Order of two Bloch levels at Γ in an orthorhombic lattice with space group Pca2₁

A particle in the infinite continuum has H = −∇² + V, with

V = −0.6 C₁ − 0.6 C₂ + 0.4 C₃ − 0.5 C₄
C₁ = cos y
C₂ = cos x sin y sin z
C₃ = cos x sin y cos z
C₄ = sin 2x sin z

The coordinates are the phases bᵢ·r of the cell's reciprocal basis, so ∇² = ∂x² + 1.5∂y² + 2∂z², with energies in units of ħ²b₁²/2m. Reciprocal vectors G = (h, j, l) have integer entries, and |G|² = h² + 1.5j² + 2l².

At Bloch vector k = (0, 0, 0), sector A is even under (x, y, z) → (−x + π, y, z + π), and odd under (−x, −y, z + π). Sector B is even under (−x, −y, z + π), and odd under (−x + π, y, z + π). Bound their lowest levels, E_A and E_B, and Δ = E_B − E_A.

Bounds are rounded outwards (lower ones down, upper ones up). Percentages, and bounds on Δ for this V, come from the printed numbers.

Term by term V ≥ −(0.6×1 + 0.6×1 + 0.4×1 + 0.5×1) = −2.1, and subdividing the cell proves V ≥ v = −1.28.

Sector A has symmetrized waves of kinetic energy 1, 1.5, 2.5, …, of which eleven are needed.

function | kinetic energy t | mean square
f₁ = sin x | 1 | 1/2
f₂ = sin x cos y | 2.5 | 1/4
f₃ = cos x sin z | 3 | 1/4
f₄ = cos x cos y sin z | 4.5 | 1/8
f₅ = sin x cos 2y | 7 | 1/4
f₆ = sin 2x sin y cos z | 7.5 | 1/8
f₇ = sin 2x sin y sin z | 7.5 | 1/8
f₈ = cos 3x sin z | 11 | 1/4
f₉ = sin 2x sin 2y cos z | 12 | 1/8
f₁₀ = sin 2x sin 2y sin z | 12 | 1/8
f₁₁ = cos 3x cos y sin z | 12.5 | 1/8

C₁f₁ = f₂
C₂f₁ = (1/2) f₇
C₃f₁ = (1/2) f₆
C₄f₁ = (1/2) f₃ − (1/2) f₈
Vf₁ = −0.6 f₂ − 0.25 f₃ + 0.2 f₆ − 0.3 f₇ + 0.25 f₈
C₁f₂ = (1/2) f₁ + (1/2) f₅
C₂f₂ = (1/4) f₁₀
C₃f₂ = (1/4) f₉
C₄f₂ = (1/2) f₄ − (1/2) f₁₁
Vf₂ = −0.3 f₁ − 0.25 f₄ − 0.3 f₅ + 0.1 f₉ − 0.15 f₁₀ + 0.25 f₁₁

So f₁ has energy θ = 1, and squared couplings (after normalization) w₂ = 0.6²/2 = 0.18, w₃ = 0.25²/2 = 0.03125, w₆ = 0.2²/4 = 0.01, w₇ = 0.3²/4 = 0.0225 and w₈ = 0.25²/2 = 0.03125. Orthogonal to f₁ and f₂, H ≥ t + v ≥ 1.5 − 1.28 = 0.22. So E = 0.219 is a lower bound if the Schur complement of H − E on f₁ and f₂ is nonnegative. Each other function lowers that by at most the product of its couplings over t + v − E, which leaves 1/2 × [[a, b], [b, c]], with
a = 0.781 − 0.03125/1.501 − 0.0325/6.001 − 0.03125/9.501 ≥ 0.7514
c = 1.1405 − 0.015625/3.001 − 0.045/5.501 − 0.008125/10.501 − 0.015625/11.001 ≥ 1.1249
b = −0.3
As a > 0 and ac ≥ b², E_A ≥ 0.219. From above, f₁ + u f₂ has energy (1 − 0.6 u + 1.25 u²)/(1 + 0.5 u²), and u = 0.37 gives E_A ≤ 0.889.

Sector B starts at t = 1, 2.5, 3, …, of which 15 are needed.

function | t | mean square
g₁ = cos x | 1 | 1/2
g₂ = cos x cos y | 2.5 | 1/4
g₃ = sin x sin z | 3 | 1/4
g₄ = sin y sin z | 3.5 | 1/4
g₅ = sin y cos z | 3.5 | 1/4
g₆ = sin x cos y sin z | 4.5 | 1/8
g₇ = cos x cos 2y | 7 | 1/4
g₈ = cos 2x sin y sin z | 7.5 | 1/8
g₉ = cos 2x sin y cos z | 7.5 | 1/8
g₁₀ = sin 2y sin z | 8 | 1/4
g₁₁ = sin 2y cos z | 8 | 1/4
g₁₂ = sin 3x sin z | 11 | 1/4
g₁₃ = cos 2x sin 2y sin z | 12 | 1/8
g₁₄ = cos 2x sin 2y cos z | 12 | 1/8
g₁₅ = sin 3x cos y sin z | 12.5 | 1/8

C₁g₁ = g₂
C₂g₁ = (1/2) g₄ + (1/2) g₈
C₃g₁ = (1/2) g₅ + (1/2) g₉
C₄g₁ = (1/2) g₃ + (1/2) g₁₂
Vg₁ = −0.6 g₂ − 0.25 g₃ − 0.3 g₄ + 0.2 g₅ − 0.3 g₈ + 0.2 g₉ − 0.25 g₁₂
C₁g₂ = (1/2) g₁ + (1/2) g₇
C₂g₂ = (1/4) g₁₀ + (1/4) g₁₃
C₃g₂ = (1/4) g₁₁ + (1/4) g₁₄
C₄g₂ = (1/2) g₆ + (1/2) g₁₅
Vg₂ = −0.3 g₁ − 0.25 g₆ − 0.3 g₇ − 0.15 g₁₀ + 0.1 g₁₁ − 0.15 g₁₃ + 0.1 g₁₄ − 0.25 g₁₅

Here θ = 1, and w₂ = 0.6²/2 = 0.18, w₃ = 0.25²/2 = 0.03125, w₄ = 0.3²/2 = 0.045, w₅ = 0.2²/2 = 0.02, w₈ = 0.3²/4 = 0.0225, w₉ = 0.2²/4 = 0.01 and w₁₂ = 0.25²/2 = 0.03125. Keeping g₁ and g₂, with E = 0.801 below 3 − 1.28:
a = 0.199 − 0.03125/0.919 − 0.065/1.419 − 0.0325/5.419 − 0.03125/8.919 ≥ 0.1096
c = 0.8495 − 0.015625/2.419 − 0.045/4.919 − 0.01625/5.919 − 0.008125/9.919 − 0.015625/10.419 ≥ 0.8288
b = −0.3
As a > 0 and ac ≥ b², E_B ≥ 0.801. From above, g₁ + u g₂ has energy (1 − 0.6 u + 1.25 u²)/(1 + 0.5 u²), and u = 0.37 gives E_B ≤ 0.889.

So far −0.088 ≤ Δ ≤ 0.67, which leaves the order open. Now let P project on a sector's n functions of least kinetic energy, listed above or not. Ritz's upper bound ignores the rest. Schur's lower bound keeps the couplings to them, but lowers V to −1.28 among them. Aronszajn's lowers W = V + 1.28 ≥ 0 to WP(PWP)⁻¹PW, and also bounds the second level, which Temple's inequality needs.

sector | n | Ritz (upper) | Schur | Aronszajn | Temple | (upper − best lower)/splitting | time
A | 1 | 1.00 | 0.21 | 0.21 | no bound | 3528% | 10 ms
A | 3 | 0.889 | 0.839 | 0.843 | 0.665 | 205% | 15 ms
A | 7 | 0.873 | 0.861 | 0.861 | 0.740 | 54% | 16 ms
A | 17 | 0.8664 | 0.8626 | 0.8626 | 0.8063 | 17% | 17 ms
A | 38 | 0.863028 | 0.863008 | 0.863008 | 0.862482 | 0.089% | 36 ms
A | 88 | 0.86301020 | 0.86301000 | 0.86301000 | 0.86299957 | 0.00089% | 0.1 s
B | 1 | 1.00 | 0.62 | 0.68 | 0.33 | 1429% | 26 ms
B | 4 | 0.875 | 0.818 | 0.821 | 0.772 | 241% | 27 ms
B | 9 | 0.850 | 0.838 | 0.839 | 0.807 | 49% | 0.2 s
B | 20 | 0.8440 | 0.8402 | 0.8402 | 0.8242 | 17% | 77 ms
B | 45 | 0.8406226 | 0.8406175 | 0.8406176 | 0.8405654 | 0.022% | 73 ms
B | 102 | 0.84061806 | 0.84061788 | 0.84061788 | 0.84061493 | 0.00080% | 0.2 s

Hence −0.02239232 ≤ Δ ≤ −0.02239194, and B is lower. Among all the levels at this k (uncertified), E_A is band 3 and E_B is band 2.

First-order perturbation theory gives Δ = 0, missing the splitting. Second order gives 1 − 0.18/1.5 − 0.03125/2 − 0.0325/6.5 − 0.03125/10 ≈ 0.8563 for A, which is provably too low, by about 30% of |Δ|. For B it gives 1 − 0.18/1.5 − 0.03125/2 − 0.065/2.5 − 0.0325/6.5 − 0.03125/10 ≈ 0.8303, which is provably too low, by about 46% of |Δ|.

By Hellmann–Feynman, ⟨C⟩ is a level's slope in that term's amplitude. Every term has mean 0 in f₁ and g₁. The means in the converged states are uncertified, and the last column is proved.

term | mean in state A | in state B | Δ without the term
C₁ | 0.35 | 0.35 | [−0.0245, −0.0244]
C₂ | 0.01 | 0.06 | [−0.00712, −0.00711]
C₃ | −0.01 | −0.04 | [−0.0154, −0.0153]
C₄ | 0.08 | 0.07 | [−0.0235, −0.0234]